Certified correlations of the spin-(½, 1, 1, ½) Heisenberg dimer–plaquette chain

Each cell n ∈ ℤ has spins aₙ, bₙ, cₙ and dₙ of lengths ½, 1, 1 and ½ (ħ = 1), and

H = Σₙ [aₙ·bₙ + aₙ·cₙ + bₙ·dₙ + cₙ·dₙ + 0.5 bₙ·cₙ − 0.75 dₙ·aₙ₊₁].

Bound the mean of O = cₙ·aₙ₊₁, averaged over n, in every ground state, and then other correlations.

Bounds are rounded outwards (lower ones down, upper ones up). Widths come from the printed bounds.

The spectrum of O runs from −1 to 0.5. A matrix-product state of bond dimension χ = 32 has energy at most U = −2.5719 per cell. A ground state of H is a trial state for H + tΣₙO, so if that operator's energy is at least L(t), then t⟨O⟩ ≥ L(t) − U.

For t = 0.25, that operator is the sum of the translates of

K = a₂·b₂ + a₂·c₂ + b₁·d₁ + c₁·d₁ + 0.25 b₁·c₁ + 0.25 b₂·c₂ − 0.75 d₁·a₂ + 0.25 c₁·a₂.

The lowest sectors of K begin at −2.621 for total spin 1, −2.655 for 2 and −2.6864 for 3. So ⟨O⟩ ≥ (−2.687 + 2.5719)/0.25 ≥ −0.461.

For t = −0.25, take

K = a₂·b₂ + a₂·c₂ + b₁·d₁ + c₁·d₁ + 0.245 b₁·c₁ + 0.255 b₂·c₂ − 0.75 d₁·a₂ − 0.25 c₁·a₂.

The lowest sectors of K begin at −2.524 for total spin 0, −2.575712 for 1 and −2.575715 for 2. So ⟨O⟩ ≤ (−2.576 + 2.5719)/(−0.25) ≤ 0.017.

Averaged over translations, any state's density matrix on the consecutive sites a₁, b₁, c₁, d₁, a₂, b₂, c₂, d₂, a₃ (written a₁…a₃) has equal marginals on its first and last five spins. Minimizing the energy over all such matrices, at round values of t picked with hindsight from the optimization below, gives:

t | L(t) | ⟨O⟩
−0.2 | −2.5447 | ≤ −0.136
−0.1 | −2.5463 | ≤ −0.256
−0.05 | −2.5592 | ≤ −0.254
0.05 | −2.5887 | ≥ −0.336
0.1 | −2.6052 | ≥ −0.333
0.2 | −2.6419 | ≥ −0.350

With t optimized for each side, and shown rounded, the interval closes as follows. Each row rests on separate certificates, which are not printed. At infinite t, H drops out, which leaves a bound on O alone, such as an end of its spectrum. Widths are fractions of the operator's spectral range.

best cluster tried of each length, by L(0) | L(0) | best t (lower, upper) | ⟨O⟩ | width | time
a₁…a₂ | −2.688 | ∞, −0.388 | −1 to 0.208 | 81% | 0.4 s
b₁…c₂ | −2.588 | 0.294, −0.1099 | −0.457 to −0.178 | 19% | 0.4 s
a₁…c₂ | −2.5814 | 0.205, −0.123 | −0.421 to −0.220 | 13% | 0.6 s
a₁…d₂ | −2.5762 | 0.13, −0.12 | −0.374 to −0.241 | 8.9% | 1 s
a₁…a₃ | −2.5733 | 0.075, −0.075 | −0.332 to −0.257 | 5.0% | 4 s

Without any U, a₁…a₃ allows −1 to 0.5; with U = −1.687 (χ = 1), −0.981 to 0.5; with U = −2.38 (χ = 2), −0.702 to 0.427; with U = −2.57152 (χ = 4), −0.336 to −0.253.

The same method bounds other means. The last two columns, from the density matrix that gives L(0) and from the trial state, are uncertified.

operator | spectral range | proved on a₁…a₃ | width | at L(0) | trial state
aₙ·bₙ | 1.5 | −0.777 to −0.711 | 4.4% | −0.744 | −0.745
bₙ·cₙ | 3 | 0.921 to 1 | 2.6% | 1.000 | 1.000
dₙ·aₙ₊₁ | 1 | 0.114 to 0.142 | 2.8% | 0.128 | 0.124
(bₙ·cₙ)² | 3 | 1 to 1.0036 | 0.12% | 1.0000 | 1.0000
cₙ·aₙ₊₁ | 1.5 | −0.332 to −0.257 | 5.0% | −0.295 | −0.285
aₙ·dₙ | 1 | 0.2468 to 0.2498 | 0.30% | 0.2487 | 0.2482
cₙ·bₙ₊₁ | 3 | 0.584 to 0.753 | 5.6% | 0.695 | 0.673
aₙ·aₙ₊₁ | 1 | 0.093 to 0.131 | 3.8% | 0.112 | 0.104
aₙ·bₙ₊₁ | 1.5 | −0.350 to −0.191 | 11% | −0.273 | −0.249

These averages over n have consequences. The spins aₙ and bₙ are entangled for at least some n, as −0.711 < −0.5, the limit for separable states. The term 0.5 bₙ·cₙ has a positive mean energy, at least 0.460.